Raising a lower bound one operator at a time: one C–H σ bond and one C–O σ bond of hydroxyacetone with its C4–O5 bond stretched to 3.40 Å, in a state of higher spin

Hydroxyacetone (C₃H₆O₂, SMILES CC(=O)CO, with its heavy atoms numbered from the left), with its C4–O5 bond stretched from 1.40 to 3.40 Å. Bond lengths in Å: C4–H9 1.10. We keep 4 electrons in 4 localized RHF/6-31G orbitals, and freeze the other 36. Filled in the mean field: 1 = σ(C4–H9), 2 = σ(C4–O5). Empty: 3 = σ*(C4–O5), 4 = σ*(C4–H9).

Let a_p and b_p remove an up and a down electron from orbital p, and E_pq = a_p†a_q + b_p†b_q. Then H = Σ h_pq E_pq + ½ Σ (pq|rs) (E_pq E_rs − δ_qr E_ps) is defined by these rounded integrals, with h_pq = h_qp and (pq|rs) = (qp|rs) = (rs|pq). Any others are set to zero. That can drop small repulsion integrals, apart from their mean field, which we add to h. With that and the rounding, this H is only a model of the active space. Energies are in millihartree.
h11 = −1948, h22 = −1225, h33 = −1334, h44 = −1063, h12 = −3, h13 = −11, h14 = −81, h23 = −172, h24 = −32, h34 = −56
(11|11) = 687, (11|22) = 250, (11|33) = 390, (11|44) = 633, (22|22) = 446, (22|33) = 389, (22|44) = 243, (33|33) = 460, (33|44) = 376, (44|44) = 636
(12|12) = 13, (13|13) = 30, (14|14) = 158, (23|23) = 204, (24|24) = 10, (34|34) = 21
(11|12) = −11, (11|13) = −8, (11|14) = 9, (11|23) = 148, (11|24) = 29, (11|34) = −6, (22|12) = 11, (22|13) = 11, (22|14) = 39, (22|23) = −106, (22|24) = −11, (22|34) = 12, (33|12) = 11, (33|13) = 9, (33|14) = 89, (33|23) = 46, (44|12) = −12, (44|13) = −7, (44|14) = −22, (44|23) = 141, (44|24) = 28, (44|34) = −8
(12|13) = 19, (12|14) = 15, (12|23) = 2, (12|24) = 5, (12|34) = 13, (13|14) = 6, (13|23) = 5, (13|24) = 11, (13|34) = 21, (14|23) = 45, (14|24) = −9, (14|34) = −3, (23|24) = 16, (23|34) = −11, (24|34) = 11

Here we take a higher spin than the mean field has, and keep the same orbitals and geometry.

E₀ is the lowest energy of this finite-basis H for N↑ = 3 up and N↓ = 1 down electrons. Write u_p = a_p†a_p and d_p = b_p†b_p for the occupations. ⟨H⟩ is linear in the moments, the expectation values of normal-ordered products, which make up the reduced density matrices (RDMs). As H is real, we can take the state to be real, so that a product and its adjoint have the same moment. Minimizing ⟨H⟩ over all values of the moments that meet a chosen set of necessary conditions is a semidefinite program, and gives a lower bound (the variational 2-RDM method, or bootstrap).

The N-representability conditions that we impose are:
- Sum rules: ⟨(N↑ − 3)X⟩ = ⟨(N↓ − 1)X⟩ = 0, where X is 1, a_p†a_q or b_p†b_q.
- Box bounds: a product of occupations has a moment between 0 and 1, and any other moment is within ±0.5.
- ⟨A†A⟩ ≥ 0 for each single operator A that is a product of one or two creators or annihilators.
- The square O†O has ⟨O†O⟩ ≥ 0 for every real combination O of the operators in a chosen basis, so that their moment matrix ⟨A†B⟩ is positive semidefinite. It has a block for each way of changing N↑ and N↓: a†a (with b†b and 1), a†b, b†a, aa, ba, bb, a†a†, a†b†, b†b†, a, b, a† and b†. Complete blocks give the P (pair), Q (hole pair) and G (particle–hole) conditions.

This H is small enough to diagonalize, so we do that first. To make a trial state, we take the main kets of the exact lowest state, and optimize and round their amplitudes. This trial state, which we don't normalize, gives an upper bound. In its kets, pq creates the singlet pair a_p†b_q† + a_q†b_p†, pp creates a_p†b_p†, and a lone p creates a_p†.
ψ = 200|11 2 3⟩ + 22|11 2 4⟩ − 18|44 2 3⟩ − 13|14 2 3⟩ − 8|13 2 4⟩ + 5|22 1 3⟩ + 4|22 1 4⟩ − 4|33 1 2⟩ − 3|33 1 4⟩ − 2|22 3 4⟩ − 2|23 1 4⟩ − 2|44 1 3⟩
Its energy is U ≈ −4374.897, and its correlation energy, counted from the determinant of its most occupied natural orbitals, is 16.4. The orbitals hold 1.98, 1.00, 0.99 and 0.03 electrons. By the gap we mean U minus the lower bound, and by a gain or loss a rise or fall of the lower bound. We also solve with complete blocks beforehand, and use that bound and E₀ to judge our progress and decide when to stop.

We start with the operators that act on a single orbital:
Complete blocks: a, b, a†, b†
Block a†a: 1, u1, u2, u3, u4, d1, d2, d3, d4
Block a†b: a1†b1, a2†b2, a3†b3, a4†b4
Block b†a: b1†a1, b2†a2, b3†a3, b4†a4
Block ba: b1a1, b2a2, b3a3, b4a4
Block a†b†: a1†b1†, a2†b2†, a3†b3†, a4†b4†
The bound is then −6735.

At each step we look for single operators or small groups that would rule out the current minimizer, and shortlist them, mainly by cheap estimates that use ψ. We try each candidate by solving again, and keep the one that raises the bound most per operator. Those that we show or work through are picked afterwards: the winner, and a sample that favours large gains and violations. Choices are made before rounding, and ties or very near ties are broken arbitrarily. Gains, losses and computed bounds follow from the rounded gaps, so a very small gain or loss shows as zero. Moments, matrix entries, weights and other diagnostics are each rounded from unrounded values, so they can disagree in the last digits, or show as zero when small. Numbers are computed in floating point unless they are called proved. Proved bounds are rounded outwards, and the windows between them come from the printed numbers, as do percentages. By the minimizer we mean the optimal moments, taken near their analytic centre if they aren't unique.

The dual solution is a certificate: it writes ⟨H⟩ as the bound plus nonnegative terms, such as weighted squares. A term's slack is its value in ψ, so the slacks add up to the gap and show where the bound, or ψ, falls short. In a tight certificate, an operator's square can therefore have a large weight only if the operator nearly annihilates ψ. A certificate's split into squares isn't unique, so squares that we quote in different places can come from different splits. In tables, O combines the new operators, and perhaps some already in the basis, so that its square has a negative average at the minimizer.

Step 1. The gap is 2360. We try 52 candidates, and show 9.
Terms with most slack, taking at most one from each block: 327(0.5 − ⟨u2b2†b3⟩) has 163; 304(0.5 − ⟨d2a2†a3⟩) has 152; 204(0.5 + ⟨d1a2†a3⟩) has 102.
The off-diagonal moments that lower the minimizer's energy most, relative to ψ, are ⟨u1b2†b3⟩ = −0.5 (0.00 in ψ; coefficient 296 in ⟨H⟩, counting every term with this moment), ⟨d1a2†a3⟩ = −0.5 (0.00 in ψ; coefficient 296 in ⟨H⟩), ⟨u4b2†b3⟩ = −0.5 (0.00 in ψ; coefficient 282 in ⟨H⟩) and ⟨d4a2†a3⟩ = −0.5 (0.00 in ψ; coefficient 282 in ⟨H⟩).
add | O | ⟨O†O⟩ | in ψ | gain
a2†a1 | a2†a1 + d2 | −1.0 | <0.01 | 54
a2†a3 | a2†a3 − d2 | −1.0 | <0.01 | 350
b1†b2 | b1†b2 + d3 | −1.0 | <0.01 | 53
b4†b2 | d3 − b4†b2 | −1.0 | <0.01 | 71
a1†b2 | a1†b2 + a4†b4 | −1.0 | <0.01 | 57
a2†b3 | a2†b3 − a4†b4 | −1.0 | 0.01 | 372
a4†b2 | a4†b2 − a4†b4 | −1.0 | <0.01 | 93
b4a1 | b4a1 + b3a3 | −1.0 | <0.01 | 103
a2†b3† | a2†b2† − a2†b3† | −1.0 | <0.01 | 372
We keep a2†b3, which moves an electron from σ*(C4–O5) to σ(C4–O5) and flips its spin. The new certificate has a2†b3 in the square of a2†b3 + 0.48 a2†b2 + 0.18 a3†b3 − 0.04 a1†b1 + …, with weight 514, and its cross terms with a2†b3 supply all of the coefficient 38 of ⟨a1†b3†b1a2⟩ in ⟨H⟩.

Step 2. The gap is 1988. We try 53 candidates, and show 12.
Slack in each block or other part of the certificate, leaving out any that rounds to zero: box bounds 1981, a†b 5, b 1, a† 1.
(a) The minimizer has ⟨d2a1†a3⟩ = −0.5 (0.00 in ψ; coefficient 22 in ⟨H⟩), ⟨u3⟩ = 0.99, ⟨d2⟩ = 0.00 and ⟨u1u3⟩ = 0.98. For O = a1†a3 + d2,
⟨O†O⟩ = [⟨u3⟩ − ⟨u1u3⟩] + ⟨d2⟩ + 2⟨d2a1†a3⟩ = 0.01 + 0.00 − 1.00 = −0.99, against 0.01 in ψ.
Adding a1†a3 would constrain ⟨d1a1†a3⟩, ⟨d4a1†a3⟩, ⟨d2a1†a3⟩, ⟨u4a1†a3⟩ and 2 more, whose box-bound terms have slack 10 + 9 + 9 + 8 + 11 = 47. It gains 48.
(b) The minimizer has ⟨d2a2†a3⟩ = 0.5 (0.00 in ψ; coefficient −212 in ⟨H⟩), ⟨u2⟩ = 1.00, ⟨u2d2⟩ = 0.00, ⟨u3d2⟩ = 0.00 and ⟨a2†a3⟩ = 0.00. For O = a2†b2† − a3†b2†,
⟨O†O⟩ = [1 − ⟨u2⟩ − ⟨d2⟩ + ⟨u2d2⟩] + [1 − ⟨u3⟩ − ⟨d2⟩ + ⟨u3d2⟩] − 2[⟨d2a2†a3⟩ − ⟨a2†a3⟩] = 0.00 + 0.01 − 1.00 = −0.99, against 0.01 in ψ.
Adding a3†b2† would constrain ⟨d2a2†a3⟩, ⟨u3b2†b3⟩, ⟨a1†b1†b2a3⟩ and ⟨a3†b2†b4a4⟩, whose box-bound terms have slack 247 + 95 + 19 + 11 = 372. It gains 369.
(c) The minimizer has ⟨u3b2†b3⟩ = 0.5 (0.00 in ψ; coefficient 92 in ⟨H⟩) and ⟨u3d3⟩ = 0.00. For O = b2a3 − b3a3,
⟨O†O⟩ = ⟨u3d2⟩ + ⟨u3d3⟩ − 2⟨u3b2†b3⟩ = 0.00 + 0.00 − 1.00 = −1.00, against less than 0.01 in ψ.
Adding b2a3 would constrain ⟨d2a2†a3⟩, ⟨u3b2†b3⟩, ⟨a1†b1†b2a3⟩ and ⟨a3†b2†b4a4⟩, whose box-bound terms have slack 247 + 95 + 19 + 11 = 372. It gains 368.
Gains from other candidates: a2†a1 → 54; a4†a1 → 152; b2†b1 → 49; b4†b2 → 71; a2†b4 → 107; a3†b2 → 356; b1a4 → 100; a1†b4† and a2†b1† → 179; a2†b4† → 90.
We keep a3†b2†, which puts a pair into σ(C4–O5) and σ*(C4–O5).

Step 3. The gap is 1619. We try 52 candidates, and show 7.
Off the diagonal, the energy is lowered most by ⟨u1b2†b3⟩ = −0.5 (0.00 in ψ; coefficient 296 in ⟨H⟩), ⟨d1a2†a3⟩ = −0.5 (0.00 in ψ; coefficient 296 in ⟨H⟩) and ⟨d4b2†b3⟩ = −0.5 (0.00 in ψ; coefficient 260 in ⟨H⟩).
The minimizer has ⟨d1a1†a4⟩ = 0.5 (−0.02 in ψ; coefficient 18 in ⟨H⟩), ⟨u1⟩ = 0.99, ⟨u4⟩ = 0.02, ⟨u1d1⟩ = 0.99, ⟨u4d1⟩ = 0.02 and ⟨a1†a4⟩ = 0. For O = b1†a1 + b1†a4,
⟨O†O⟩ = [⟨u1⟩ − ⟨u1d1⟩] + [⟨u4⟩ − ⟨u4d1⟩] + 2[⟨a1†a4⟩ − ⟨d1a1†a4⟩] = 0.00 + 0.00 − 1.00 = −1.00, against 0.03 in ψ.
Adding b1†a4 would constrain ⟨u4b1†b4⟩, ⟨a3†b1†b3a4⟩, ⟨a2†b1†b2a4⟩ and ⟨d1a1†a4⟩, whose box-bound terms have slack 49 + 20 + 5 + 2 = 76. It gains 103.
Other candidates:
add | O | ⟨O†O⟩ | in ψ | gain
a1†a4 | a1†a4 + d2 | −1.0 | 0.01 | 170
b1†b4 | b1†b4 − d2 | −1.0 | 0.01 | 164
b4†b2 | d3 − b4†b2 | −1.0 | <0.01 | 71
b4†b3 | d2 + b4†b3 | −1.0 | <0.01 | 34
b4a2 | b2a2 − b4a2 | −1.0 | 0.01 | 91
a2†b4† | a2†b2† − a2†b4† | −1.0 | <0.01 | 99
We keep a1†a4, which moves an electron from σ*(C4–H9) to σ(C4–H9). Since a1†a4 puts an electron into the nearly full σ(C4–H9), it nearly annihilates ψ, and its square averages to only 0.0086 there. The new certificate has a1†a4 in the square of a1†a4 − 0.24 d4 + 0.19 d3 + 0.13 u3 + …, with weight 258, and its cross terms with a1†a4 supply 100 of the coefficient 178 of ⟨d3a1†a4⟩ in ⟨H⟩.

Step 4. The gap is 1449. We try 52 candidates, and show 10.
Terms with most slack: 124(0.5 + ⟨u3b1†b4⟩) has 54; 98(0.5 − ⟨u4b1†b4⟩) has 49.
(a) The minimizer has ⟨d2b1†b4⟩ = 0.5 (0.00 in ψ; coefficient 68 in ⟨H⟩), ⟨d2⟩ = 0.00, ⟨d4⟩ = 0.01 and ⟨d1d4⟩ = 0. For O = b1†b4 − d2,
⟨O†O⟩ = [⟨d4⟩ − ⟨d1d4⟩] + ⟨d2⟩ − 2⟨d2b1†b4⟩ = 0.01 + 0.00 − 1.00 = −0.99, against 0.01 in ψ.
Adding b1†b4 would constrain ⟨u3b1†b4⟩, ⟨u4b1†b4⟩, ⟨u1b1†b4⟩, ⟨d2b1†b4⟩ and 2 more, whose box-bound terms have slack 54 + 49 + 20 + 17 + 28 = 168. It gains 167.
(b) The minimizer has ⟨u1b2†b4⟩ = −0.5 (0.00 in ψ; coefficient 58 in ⟨H⟩), ⟨u2b2†b4⟩ = 0.5 (0.00 in ψ; coefficient −22 in ⟨H⟩), ⟨u1⟩ = 0.99, ⟨u2⟩ = 1.00, ⟨u1u2⟩ = 0.99 and ⟨d2d4⟩ = 0. For O = b4†b2 + 0.7 u1 − 0.7 u2,
⟨O†O⟩ = [⟨d2⟩ − ⟨d2d4⟩] + 0.49⟨u1⟩ + 0.49⟨u2⟩ + 1.4⟨u1b2†b4⟩ − 1.4⟨u2b2†b4⟩ − 0.98⟨u1u2⟩ = 0.00 + 0.49 + 0.49 − 0.70 − 0.70 − 0.97 = −1.39, against less than 0.01 in ψ.
Adding b4†b2 would constrain ⟨u2b2†b4⟩, ⟨u3b2†b4⟩, ⟨a1†b2†b4a4⟩, ⟨u1b2†b4⟩ and 3 more, whose box-bound terms have slack 34 + 23 + 9 + 6 + 8 = 80. It gains 79.
(c) The minimizer has ⟨a2†b2†b1a3⟩ = −0.5 (0.00 in ψ; coefficient 4 in ⟨H⟩). For A = a2†b2† and B = a3†b1†,
⟨A†A⟩ = 1 − ⟨u2⟩ − ⟨d2⟩ + ⟨u2d2⟩ = 0.00
⟨A†B⟩ = ⟨a2†b2†b1a3⟩ = −0.5, ⟨B†B⟩ = 1 − ⟨u3⟩ − ⟨d1⟩ + ⟨u3d1⟩ = 0.00
So O = A + B has ⟨O†O⟩ = −1.0, against less than 0.01 in ψ.
Adding a3†b1† would constrain ⟨d1a1†a3⟩, ⟨u3b1†b2⟩, ⟨u3b1†b3⟩, ⟨a3†b1†b4a4⟩ and ⟨a2†b2†b1a3⟩, whose box-bound terms have slack 17 + 10 + 5 + 3 + 2 = 37. It gains 54.
Gains from other candidates: b1†b2 → 68; b4†b1 → 146; a1†b2 → 59; a2†b4 → 111; b4a2 → 90; b1a4 → 77; a2†b4† → 99.
We keep b1†b4, which moves an electron from σ*(C4–H9) to σ(C4–H9). Since b1†b4 puts an electron into the nearly full σ(C4–H9), it nearly annihilates ψ, and its square averages to only 0.012 there. The new certificate has b1†b4 in the square of b1†b4 + 0.52 a1†a4 − 0.38 d4 + 0.13 u3 + …, with weight 372, and its cross terms with b1†b4 supply 100 of the coefficient 178 of ⟨u3b1†b4⟩ in ⟨H⟩.

Step 5. The gap is 1282. We try 52 candidates, and show 9.
The minimizer has ⟨a2†b2†b4a3⟩ = −0.5 (0.00 in ψ; coefficient 32 in ⟨H⟩), ⟨u2⟩ = 1.00, ⟨u3⟩ = 0.98, ⟨d2⟩ = 0.00, ⟨d4⟩ = 0.02, ⟨u2d2⟩ = 0.00 and ⟨u3d4⟩ = 0.02. For O = a2†b2† + a3†b4†,
⟨O†O⟩ = [1 − ⟨u2⟩ − ⟨d2⟩ + ⟨u2d2⟩] + [1 − ⟨u3⟩ − ⟨d4⟩ + ⟨u3d4⟩] + 2⟨a2†b2†b4a3⟩ = 0.00 + 0.02 − 1.00 = −0.98, against 0.01 in ψ.
Adding a3†b4† would constrain ⟨u3b2†b4⟩, ⟨a2†b2†b4a3⟩, ⟨d4a3†a4⟩ and ⟨a1†b1†b4a3⟩, whose box-bound terms have slack 25 + 16 + 8 + 6 = 55. It gains 59.
Other candidates:
add | O | ⟨O†O⟩ | in ψ | gain
a1†a2 | a1†a2 + 0.7 d2 + 0.7 d3 | −1.4 | 0.01 | 71
a2†a4 | a2†a4 − 0.7 d2 − 0.7 d3 | −1.4 | <0.01 | 85
b1†b3 | b1†b3 + 0.7 d2 − 0.7 d4 | −1.4 | 0.01 | 61
a1†b2, a2†b4 | a1†b1 + a1†b2 − a2†b4 | −3.0 | <0.01 | 175
a2†b4 | a2†b3 − a2†b4 | −1.0 | <0.01 | 111
b4a2 | b2a2 − b4a2 | −1.0 | 0.01 | 90
b2a4 | b2a2 − b2a4 | −1.0 | <0.01 | 88
a2†b4† | a2†b2† − a2†b4† | −1.0 | <0.01 | 100
We keep a2†b4, which moves an electron from σ*(C4–H9) to σ(C4–O5) and flips its spin.

Step 6. The gap is 1171. We try 52 candidates, and show 7.
Off the diagonal, the energy is lowered most by ⟨u1b2†b3⟩ = −0.5 (0.00 in ψ; coefficient 296 in ⟨H⟩), ⟨d1a2†a3⟩ = −0.5 (0.00 in ψ; coefficient 296 in ⟨H⟩) and ⟨d4b2†b3⟩ = −0.5 (0.00 in ψ; coefficient 260 in ⟨H⟩).
The minimizer has ⟨a2†b4†b1a3⟩ = −0.5 (0.00 in ψ; coefficient 90 in ⟨H⟩), ⟨u3⟩ = 0.99, ⟨d4⟩ = 0.02, ⟨u2u3⟩ = 0.98 and ⟨d1d4⟩ = 0. For O = a2†a3 + b1†b4,
⟨O†O⟩ = [⟨u3⟩ − ⟨u2u3⟩] + [⟨d4⟩ − ⟨d1d4⟩] + 2⟨a2†b4†b1a3⟩ = 0.01 + 0.02 − 1.00 = −0.97, against 0.01 in ψ.
Adding a2†a3 would constrain ⟨a2†b4†b1a3⟩, ⟨a1†a3†a4a2⟩ and ⟨d1a2†a3⟩, whose box-bound terms have slack 45 + 32 + 7 = 84. It gains 84.
Other candidates:
add | O | ⟨O†O⟩ | in ψ | gain
b1†b2 | b1†b2 + 0.7 a1†a4 + 0.7 d3 | −1.4 | 0.01 | 71
b3†b2 | b3†b2 + 0.7 u1 − 0.7 d1 | −1.4 | 0.01 | 87
a1†b4 | a1†b4 + a2†b4 | −1.0 | 0.01 | 61
a3†b1 | a1†b1 + a3†b1 | −1.0 | 0.01 | 87
b2a4 | b2a2 − b2a4 | −1.0 | <0.01 | 35
a1†b4† | a1†b4† + a2†b2† | −1.0 | <0.01 | 37
We keep b3†b2, which moves an electron from σ(C4–O5) to σ*(C4–O5).

Step 7. The gap is 1084. We try 52 candidates, and show 13.
Terms with most slack: 90(0.5 + ⟨a1†b3†b2a4⟩) has 45; 90(0.5 + ⟨a2†b4†b1a3⟩) has 45.
(a) The minimizer has ⟨b1†b3†b4b2⟩ = 0.5 (0.00 in ψ; coefficient −64 in ⟨H⟩), ⟨d3⟩ = 0.00, ⟨d4⟩ = 0.02, ⟨d1d4⟩ = 0 and ⟨d2d3⟩ = 0. For O = b1†b4 + b2†b3,
⟨O†O⟩ = [⟨d4⟩ − ⟨d1d4⟩] + [⟨d3⟩ − ⟨d2d3⟩] − 2⟨b1†b3†b4b2⟩ = 0.02 + 0.00 − 1.00 = −0.98, against 0.01 in ψ.
Adding b2†b3 would constrain ⟨a1†b3†b2a4⟩ and ⟨b1†b3†b4b2⟩, whose box-bound terms have slack 45 + 32 = 77. It gains 77.
(b) The minimizer has ⟨d2a3†a4⟩ = −0.5 (0.00 in ψ; coefficient 24 in ⟨H⟩), ⟨a3†b2†b3a4⟩ = 0.5 (0.00 in ψ; coefficient −22 in ⟨H⟩), ⟨u4⟩ = 0.03, ⟨d2⟩ = 0.00 and ⟨u3u4⟩ = 0.02. For O = a3†a4 + 0.7 d2 − 0.7 b3†b2,
⟨O†O⟩ = [⟨u4⟩ − ⟨u3u4⟩] + 0.49⟨d2⟩ + 0.49[⟨d2⟩ − ⟨d2d3⟩] + 1.4⟨d2a3†a4⟩ − 1.4⟨a3†b2†b3a4⟩ = 0.01 + 0.00 + 0.00 − 0.70 − 0.70 = −1.39, against 0.01 in ψ.
Adding a3†a4 would constrain ⟨u4a1†a3⟩, ⟨d2a3†a4⟩, ⟨a3†b2†b3a4⟩, ⟨d4a3†a4⟩ and 3 more, whose box-bound terms have slack 13 + 12 + 11 + 8 + 14 = 58. It gains 57.
(c) The minimizer has ⟨u4a2†a3⟩ = −0.5 (0.00 in ψ; coefficient 260 in ⟨H⟩), ⟨d4a2†a3⟩ = 0.50 (0.00 in ψ; coefficient 282 in ⟨H⟩), ⟨u2⟩ = 1.00, ⟨u2u3⟩ = 0.99 and ⟨u4d4⟩ = 0.02. For O = a3†a2 + 0.7 u4 − 0.7 d4,
⟨O†O⟩ = [⟨u2⟩ − ⟨u2u3⟩] + 0.49⟨u4⟩ + 0.49⟨d4⟩ + 1.4⟨u4a2†a3⟩ − 1.4⟨d4a2†a3⟩ − 0.98⟨u4d4⟩ = 0.01 + 0.01 + 0.01 − 0.70 − 0.70 − 0.02 = −1.39, against 0.02 in ψ.
Adding a3†a2 would constrain ⟨a2†b1†b4a3⟩, ⟨a1†a2†a4a3⟩ and ⟨d1a2†a3⟩, whose box-bound terms have slack 45 + 34 + 7 = 86. It gains 87.
Gains from other candidates: a1†a2 → 58; a1†a2, a1†a3 and b3†b4 → 192; a1†a3 → 64; a2†a4 → 74; a4†a3 → 45; b1†b2 → 84; a1†b4 → 62; a4†b3 → 40; b2a4 → 35; a3†b4† → 60.
We keep a3†a2, which moves an electron from σ(C4–O5) to σ*(C4–O5).

Step 8. The gap is 997. We try 52 candidates, and show 7.
Slack by part: box bounds 982, a†a 6, a†b 2, ba 1, a†b† 4, b 1, a† 1.
add | O | ⟨O†O⟩ | in ψ | gain
a2†a1 | a2†a1 + 0.7 d2 + 0.7 d3 | −1.4 | <0.01 | 71
a3†a4, b1†b2, b3†b1 | a3†a4 − b3†b2 + 0.9 b1†b2 + 0.5 b3†b1 | −3.5 | 0.25 | 221
b1†b2 | b1†b2 − 0.7 b3†b2 + 0.7 d3 | −1.4 | <0.01 | 86
b2†b1 | u1 − u2 − b2†b1 + d4 | −2.0 | 1.0 | 66
a1†b2 | a1†b1 + a1†b2 | −1.0 | <0.01 | 64
b2a1 | b2a1 + b3a3 | −1.0 | <0.01 | 48
a3†b4† | a2†b2† + a3†b4† | −1.0 | 0.01 | 60
We keep b1†b2, which moves an electron from σ(C4–O5) to σ(C4–H9).

Step 9. The gap is 911. We try 52 candidates, and show 7.
add | O | ⟨O†O⟩ | in ψ | gain
a1†a3 | a1†a3 + 0.7 b1†b2 + 0.7 d2 | −1.4 | 0.01 | 84
a2†a3 | a2†a3 + b1†b2 | −1.0 | <0.01 | 80
a2†a4 | a2†a4 + 0.7 b1†b2 − 0.7 b1†b4 | −1.4 | <0.01 | 80
a4†a1 | b1†b2 + b3†b2 + 0.7 a4†a1 | −0.91 | 0.47 | 86
a1†b4 | a1†b4 + a2†b4 | −1.0 | 0.01 | 62
b2a4 | b3a3 − b2a4 | −1.0 | <0.01 | 34
a3†b4† | a2†b2† + a3†b4† | −1.0 | 0.01 | 60
We keep a4†a1, which moves an electron from σ(C4–H9) to σ*(C4–H9). The new certificate has a4†a1 in the square of b1†b4 + 0.57 b3†b2 + 0.48 a1†a4 + 0.25 a4†a1 + …, with weight 317, and its cross terms with a4†a1 supply all of the coefficient 90 of ⟨a1†b3†b2a4⟩ in ⟨H⟩.

Step 10. The gap is 825. We try 52 candidates, and show 6.
Off the diagonal, the energy is lowered most by ⟨a2†b4†b1a3⟩ = −0.5 (0.00 in ψ; coefficient 90 in ⟨H⟩), ⟨b1†b3†b4b2⟩ = 0.5 (0.00 in ψ; coefficient −64 in ⟨H⟩), ⟨u1b2†b4⟩ = −0.5 (0.00 in ψ; coefficient 58 in ⟨H⟩) and ⟨d1a2†a4⟩ = −0.5 (0.00 in ψ; coefficient 58 in ⟨H⟩).
add | O | ⟨O†O⟩ | in ψ | gain
a1†a2, a3†a1, b4†b3 | d2 + b4†b3 + 0.8 a1†a2 + 0.8 a3†a1 | −4.1 | 0.01 | 223
a1†a3 | a1†a3 − 0.7 u4 + 0.7 d2 | −1.4 | 0.02 | 83
a2†a1 | a2†a1 − 0.7 u4 + 0.7 d2 | −1.4 | 0.01 | 74
a3†a4, b1†b3, b3†b1 | a1†a4 + a3†a4 + 0.9 b1†b3 + 0.5 b3†b1 | −3.5 | 0.23 | 179
a1†b4 | a1†b4 + a2†b4 | −1.0 | 0.01 | 62
b4a3 | b3a3 + b4a3 | −1.0 | 0.01 | 34
We keep a1†a3, which moves an electron from σ*(C4–O5) to σ(C4–H9).

Steps 11 to 24, showing only what we keep:
step | gap | add | O | ⟨O†O⟩ | in ψ | gain
11 | 742 | b4†b3 | b4†b3 + 0.7 a1†a3 − 0.7 a1†a4 | −1.4 | <0.01 | 86
12 | 656 | a2†a4 | a2†a4 + 0.7 b1†b2 − 0.7 b1†b4 | −1.4 | <0.01 | 92
13 | 564 | a2†a1 | a2†a1 + 0.7 b4†b3 − 0.7 d4 | −1.4 | <0.01 | 77
14 | 487 | b1†b3 | b1†b3 + 0.7 a2†a1 + 0.7 a2†a4 | −1.4 | <0.01 | 82
15 | 405 | b2†b4 | b2†b4 + 0.7 a1†a3 − 0.7 b1†b3 | −1.4 | 0.02 | 82
16 | 323 | a3†a4 | a3†a4 + 0.7 b1†b3 + 0.7 b2†b4 | −1.4 | 0.02 | 83
17 | 239.6 | a2†a3 | a2†a3 + b1†b3 | −1.0 | <0.01 | 71.5
18 | 168.1 | a4†a3 | b1†b3 − b1†b4 + 0.7 a4†a3 | −0.92 | 0.45 | 50.3
19 | 117.8 | a3†a1 | a3†a1 + b4†b3 | −1.0 | 0.01 | 43.5
20 | 74.3 | a4†a2 | b1†b4 − b3†b2 − 0.7 a4†a2 | −0.92 | 0.48 | 41.1
21 | 33.2 | a1†a2 | a1†a2 + b4†b3 | −1.0 | 0.01 | 20.1
22 | 13.05 | b2†b3 | a1†a4 + b2†b3 | −0.24 | 0.010 | 7.74
23 | 5.31 | b4†b2 | a3†a4 + b4†b2 | −0.13 | 0.014 | 2.41
24 | 2.900 | b4†b1 | a1†a4 + 0.4 u1 − 0.38 d1 + 0.1 b4†b1 | −0.0054 | 0.0012 | 1.716

With 24 operators added, the bound is −4376.081 and the gap is 1.184. We stop here to keep the program small.

If a square averages to −v at the minimizer, forcing it up to zero should raise the bound by about kv²/2, where k is its stiffness. A new operator often gains more than that, since it allows other squares too. One extra solve gives the stiffness of every square: 1/k = gᵀ(∇²Φ)⁻¹g, where g is the gradient of that average with respect to the independent moments, and Φ = −μ Σ log det is the interior-point solver's barrier, summed over the blocks and scalar inequalities, at the central path's point with μ = gap/200. These estimates can be a poor guide, so we leave them out at steps where box bounds account for much of the gap.

To judge what completing one block would gain, we can add up kv²/2 over the negative eigenvectors that it would have at the last minimizer:
block | lowest eigenvalue | Σ kv²/2 | gain
a†a | −0.0075 | 0.40 | 1.093
a†b | −0.0090 | 0.49 | 1.113
b†a | −0.0034 | 0.34 | 0.488
aa | 0.0008 | 0 | 0.000
ba | −0.0063 | 0.50 | 1.041
bb | −0.0019 | 0.29 | 0.192
a†a† | −0.00026 | 0.002 | 0.024
a†b† | −0.0044 | 0.64 | 0.964
b†b† | 0.0052 | 0 | 0.000
Completing every block, which gives all of P, Q and G, would leave a gap of 0.071. Adding the T1 and T2 conditions as well, ⟨O†O + OO†⟩ ≥ 0 for every cubic O, would leave 0.071.

To see which of the first 18 choices still matter, we take each out of the final basis in turn:
operators | gain when added | loss if removed now
a2†b3 | 372 | 0.868
a3†b2† | 369 | 0.268
a1†a4 | 170 | 48.8
b1†b4 | 167 | 43.3
a2†b4 | 111 | 0.048
b3†b2 | 87 | 4.65
a3†a2 | 87 | 20.14
b1†b2 | 86 | 132.7
a4†a1 | 86 | 25.86
a1†a3 | 83 | 39.9
b4†b3 | 86 | 103.9
a2†a4 | 92 | 32.4
a2†a1 | 77 | 32.4
b1†b3 | 82 | 140.4
b2†b4 | 82 | 2.51
a3†a4 | 83 | 36.5
a2†a3 | 71.5 | 9.99
a4†a3 | 50.3 | 34.3

The sum-of-squares certificate for the conditions that we chose, rounded to rational numbers and verified in exact arithmetic, proves E₀ ≥ −4376.081. These are some of its main squares:
weight | operator | slack
742 | b1†b4 + 0.36 a1†a4 + 0.09 a4†a1 − 0.08 b4†b3 + … | 0.06
469 | a1†b1† − 0.16 a3†b2† + 0.09 a4†b4† − 0.07 a3†b3† + … | 0.06
346 | a2†a3 + 0.69 u1 + 0.6 u4 − 1.29 + … | 0.07
337 | b1†b3 + 0.18 a3†a1 − 0.09 a1†a3 + 0.09 + … | 0.34
301 | a1†a4 − 0.6 u4 − 0.45 u1 + 0.53 + … | 0.14
113 | u3 − 0.37 a3†a4 + 0.36 a3†a2 − 1.07 + … | 0.10
To see why b1†b4 and a4†a1 go together, note that b1†b4|44 2 3⟩ = a4†a1|11 2 3⟩. These kets have amplitudes −18 and 200 in ψ, so they cancel in b1†b4 + 0.09 a4†a1. Its square averages to 0.0042 in ψ, against 0.012 for b1†b4 alone.
Note that a1†b1†|44 2 3⟩ = a4†b4†|11 2 3⟩. These kets have amplitudes −18 and 200 in ψ, so they cancel in a1†b1† + 0.09 a4†b4†. Its square averages to 0.00011 in ψ, against 0.0080 for a1†b1† alone.
Note that u1|11 2 3⟩ = |11 2 3⟩. So this ket of ψ is annihilated by u1 − 1. Its square averages to 0.009 in ψ, against 1.0 for u1 alone.

With the trial state, we have proved −4376.081 ≤ E₀ ≤ −4374.896, a window of 1.185, or 7.2% of ψ's correlation energy. Our earlier diagonalization gave E₀ ≈ −4374.968, so the lower bound is off by 1.113 and the upper by 0.072.